Casimir inequalities for a spin-(2, ½, ½) Heisenberg strip with three sites and two octagons per cell

Each cell n ∈ ℤ has spins aₙ, bₙ and cₙ of lengths 2, ½ and ½ (ħ = 1), and

H = Σₙ [aₙ·bₙ + bₙ·cₙ₊₁ + aₙ·cₙ + cₙ·aₙ₊₂].

Bound the ground-state energy per cell, e, in exact rationals by adding angular momenta.

Bounds and percentage ranges are rounded outwards (lower ends down, upper ends up), but a fraction's decimal after ≈ is rounded to the nearest. The gap and percentages come from the printed bounds.

Averaged over n, let x = ⟨aₙ·bₙ⟩, y = ⟨bₙ·cₙ₊₁⟩, z = ⟨aₙ·cₙ⟩ and u = ⟨cₙ·aₙ₊₂⟩, so that e = x + y + z + u. A block here is two groups of spins, with one coupling inside each and one between them. The pairs in a group of total length A add up to [A(A + 1) − Σs(s + 1)]/2, and groups of lengths A ≥ B have a scalar product in [−B(A + 1), AB]. A block's lowest level is a linear inequality on the means, and a linear program combines these.

Single bonds give x ≥ −3/2, y ≥ −3/4, z ≥ −3/2 and u ≥ −3/2, so e ≥ −3/2 − 3/4 − 3/2 − 3/2 = −21/4 = −5.25.

Blocks of three spins:
- b₁·(a₁ + c₂) ≥ −½×(5/2 + 1), so x + y ≥ −7/4 (the last optimum had −9/4).
- c₁·(a₁ + a₃) ≥ −½×(4 + 1), so z + u ≥ −5/2 (was −3).
Then e = (x + y) + (z + u) ≥ −7/4 − 5/2 = −17/4 = −4.25. An optimal point is x = −3/2, y = −1/4, z = −3/2, u = −1. Such blocks of four, five or six gain nothing in x, y, z and u alone.

All two-group blocks of up to six among nine consecutive spins (ordered a₁, b₁, c₁, a₂, …), with 24 unknowns, stay at −17/4.

From above, take products of blocks in which two groups at full length are coupled to their least total spin. The projection theorem gives the moments, and a bond between blocks has their product. Periods of 1, 2 and 3 cells were searched.
- Single spins, repeated every two cells: point a₁, b₂, c₂ up and b₁, c₁, a₂ down. Then x = −1, y = −1/4, z = −1 and u = −1, so e ≤ −13/4 = −3.25.
- Pairs, repeated every two cells: couple a₁ with b₁ to total spin 3/2, pointing up, so that ⟨a₁·b₁⟩ = −3/2, ⟨aᶻ₁⟩ = 9/5 and ⟨bᶻ₁⟩ = −3/10; likewise a₂ with b₂, pointing down; point c₂ up and c₁ down. Then x = −3/2, y = −3/20, z = −9/10 and u = −9/10, so e ≤ −69/20 = −3.45.
- Up to five spins, repeated every two cells: couple a₁ + c₂ (spin 5/2) with b₁ to total spin 2, pointing up, so that ⟨a₁·b₁⟩ = −7/5, ⟨b₁·c₂⟩ = −7/20, ⟨aᶻ₁⟩ = 28/15, ⟨cᶻ₂⟩ = 7/15 and ⟨bᶻ₁⟩ = −1/3; likewise a₂ + c₃ with b₂, pointing down. Then x = −7/5, y = −7/20, z = −196/225 and u = −196/225, so e ≤ −3143/900 ≈ −3.4922.

Numerically, weighted clusters of 9 spins certify e ≥ −4.169 (0.3 s for the best cluster tried), and a matrix-product state of bond dimension 32 certifies e ≤ −4.058 (1 s). The gap between the rational bounds −17/4 and −3143/900 is 0.758, about 19% of |e| ≈ 4.058. By the numerical bounds, the rational lower bound's own error is 10 to 26% of that gap.

The matrix-product state has x = −1.446, y = −0.221, z = −1.197 and u = −1.194 (uncertified). Its excess over −17/4, which includes its own error, is the sum of each inequality's slack times its multiplier:

inequality | slack | multiplier | product
x + y ≥ −7/4 | 0.083 | 1 | 0.083
z + u ≥ −5/2 | 0.109 | 1 | 0.109

These products, from the rounded means, add up to 0.192.

With coupling J on the u bonds, e = x + y + z + Ju. The inequalities above give:

J | optimal x, y, z, u | e ≥
0 to 1 | −3/2, −1/4, −3/2, −1 | −13/4 − J
1 to 4 | −3/2, −1/4, −1, −3/2 | −11/4 − (3/2)J